Heat-bath dynamics of the antiferromagnetic Ising chain in a field

Each site of an infinite chain has a spin + or −. A configuration's weight has a factor 1/2 for each pair of equal neighbours and 3/2 for each + spin. At rate 1 each site is redrawn given all the others. Bound the generator's gap Δ in equilibrium.

All bounds are rounded outwards (lower ones down, upper ones up). The percentage width comes from the printed bounds, as does the percentage after “at least”, which is rounded down.

Minus the generator is H = Σhᵢ, with projectors hᵢ = 1 − (conditional average over site i). In each context, with a dot for that site, the odds of +:− are
3:8 in +·+
3:2 in +·− −·+
6:1 in −·−

Path coupling gives Δ ≥ κ if a one-site difference between two copies always heals faster, by κ, than it spreads. It spreads to a neighbour at the difference of that neighbour's two flip rates. The worst contexts, one for each net rate:
context | healing rate | spreading rates at offsets −1,1 | net
−+·+− | 1 | 9/35, 9/35 | 17/35
++·+− | 1 | 18/55, 9/35 | 32/77
++·++ | 1 | 18/55, 18/55 | 19/55
So Δ ≥ 19/55.

On 2 free sites (in parentheses) between fixed ones, the nonzero blocks of H are
+(++,+−,−+,−−)+: [[80,−40,−40,0], [−15,37,0,−22], [−15,0,37,−22], [0,−33,−33,66]]/55, eigenvalues 0, 37/55, 73/55, 2
+(++,+−,−+,−−)− (and 1 more with this spectrum): [[434,−154,−280,0], [−231,385,0,−154], [−105,0,160,−55], [0,−231,−330,561]]/385, characteristic polynomial x(x − 2)(1925x² − 3850x + 1763), eigenvalues 0, 0.710, 1.29, 2
−(++,+−,−+,−−)−: [[28,−14,−14,0], [−21,26,0,−5], [−21,0,26,−5], [0,−30,−30,60]]/35, eigenvalues 0, 26/35, 44/35, 2

On 3 free sites, the slowest blocks of H are
+(+++,++−,+−+,+−−,−++,−+−,−−+,−−−)+: [[840,−280,−280,0,−280,0,0,0], [−105,539,0,−154,0,−280,0,0], [−105,0,413,−154,0,0,−154,0], [0,−231,−231,616,0,0,0,−154], [−105,0,0,0,539,−280,−154,0], [0,−105,0,0,−105,265,0,−55], [0,0,−231,0,−231,0,616,−154], [0,0,0,−231,0,−330,−231,792]]/385, eigenvalues 0, 0.567, 1, 1.43, 1.57, …
+(+++,++−,+−+,+−−,−++,−+−,−−+,−−−)− (and 1 more with this spectrum): [[714,−154,−280,0,−280,0,0,0], [−231,665,0,−154,0,−280,0,0], [−105,0,314,−55,0,0,−154,0], [0,−231,−330,715,0,0,0,−154], [−105,0,0,0,413,−154,−154,0], [0,−105,0,0,−231,391,0,−55], [0,0,−231,0,−231,0,517,−55], [0,0,0,−231,0,−330,−330,891]]/385, eigenvalues 0, 0.582, 1, 1.41, 1.60, …

A short certificate, checked exactly, is M = {h₁,h₂} + ΣᵢΣ_P aᵢ(P) Pᵢ ≥ 0, where h = ΣP, with one projector P for each context:
context | a₁, a₂ | 1 − Σa
+·+, −·− | 0.3, 0.3 | 0.4
+·− | 0.35, 0.25 | 0.4
−·+ | 0.25, 0.35 | 0.4
The anticommutators have total weight 1 at distance 1, as in H², and farther terms commute and have products ≥ 0. So the translates of M add up to at most H² − 0.4H, and Δ ≥ 0.4.

The transfer matrix on +, − is [[3,4], [6,2]]/4. From 8x² − 10x − 9 = 0 its top eigenvalue is (5 + √97)/8, with left vector (1, 0.7374) and right (1, 1.106). Unrounded, these give P(++) = 0.223, P(+−) = 0.328, P(−+) = 0.328, P(−−) = 0.121.

Upper bounds. A test function Σₓe^(ikx)uₓ gives Δ ≤ f/S, its Dirichlet form over its variance, per site. Below, [w] is 1 where the string w occurs and 0 elsewhere. For u = spin at k = π, f sums probability × rate × |change|² over one direction of each move that contributes: +(−→+)+ 0.240 × 3/11 × 4; +(−→+)− 0.0884 × 3/5 × 4; −(−→+)+ 0.0884 × 3/5 × 4; −(−→+)− 0.0326 × 6/7 × 4. S is the Fourier sum of the covariances at all distances, and both come from unrounded values. The best few distinct bounds from each length of string, with k the best multiple of π/2 or π/3 for each u:
u | mean | covariance at distance 0, 1, … | k | S | f | Δ ≤
spin | 0.102 | 0.990, −0.323, 0.106 | π | 1.95 | 0.798 | 0.410
[++] | 0.223 | 0.173, 0.0404, −0.0132 | 2π/3 | 0.155 | 0.171 | 1.11
[+−] | 0.328 | 0.220, −0.108, 0.0352 | π | 0.5404 | 0.3055 | 0.566
[+−+] | 0.240 | 0.182, −0.0575, 0.0469 | π | 0.437 | 0.214 | 0.490
[−+−] | 0.196 | 0.157, −0.0383, 0.0469 | π | 0.3731 | 0.2156 | 0.578
[+−+−] | 0.143 | 0.122, −0.0204, 0.0418, −0.0204 | π | 0.30757 | 0.21805 | 0.709
Optimizing u on 2, 3, 4, 7, 9 sites (2, 4, 8, 64, 256 parameters, 0.6 s) gives Δ ≤ 0.40923, 0.408909, 0.408908, 0.408908, 0.408908 at k = π.

Lower bounds. Let εₘ be the least nonzero level of m consecutive terms with the worst fixed boundary. Terms more than 1 apart commute, so their products are ≥ 0, and ‖h‖ ≤ 1. Squaring the block and adding its translates, as Knabe did, then gives Δ ≥ (mεₘ − 1)/(m − 1). Gosset and Mozgunov's weights j(m + 1 − j) on the terms give (25/21)(ε₄ − 1/5) at m = 4. More flexibly, a semidefinite program makes Σᵢⱼhᵢhⱼ/(m − |i − j|) − γΣhᵢ/m + Y⊗1 − 1⊗Y ≥ 0 on the block, where Y acts on the excited states of m − 1 terms, within each class of strings that they connect. Over all translates Y cancels and only distant products are missing, so H² ≥ γH and Δ ≥ γ.
m | largest matrix | εₘ ≥ | that boundary | Knabe | Gosset–Mozgunov | unknowns in Y | γ | seconds
2 | 4 | 37/55 | +…+ | 19/55 | 19/55 | 4 | 0.4049 | 0.02
3 | 8 | 0.5666 | +…+ | 0.3499 | 0.370 | 24 | 0.40817 | 0.03
4 | 16 | 0.5130 | +…+ | 0.350 | 0.372 | 112 | 0.408876 | 0.05
5 | 32 | 0.4828 | +…+ | 0.3535 | 0.371 | – | not run | <0.01
6 | 64 | 0.4640 | +…+ | 0.3568 | 0.370 | – | not run | 0.01
7 | 128 | 0.4515 | +…+ | 0.360 | 0.368 | – | not run | 0.04
8 | 256 | 0.4428 | +…+ | 0.3632 | 0.366 | – | not run | 0.2

What mattered at m = 4. Each version of that inequality is limited by a worst block state (uncertified), whose products at distance 0, 1, … add up to about the best γ, in units of its energy. With Y = 0 it has 15, 35, 35, 15% of its energy on successive terms, whereas Y forces equal shares.
version | % of its energy in the leading contexts | products by distance | γ
Y = 0 | +·+: 34, +·−: 27, −·+: 27, −·−: 12 | 1.000, −0.650, 0.001, ≈0 | 0.351
no products beyond distance 1 | +·+: 31, +·−: 27, −·+: 27, −·−: 15 | 1.000, −0.593 | 0.4067
full | +·+: 32, +·−: 27, −·+: 27, −·−: 14 | 1.000, −0.592, 0.001, ≈0 | 0.408876

So 0.408876 ≤ Δ ≤ 0.408908, a width of 0.0078% of the upper bound. The level ε₈ exceeds Δ by at least 8.2%.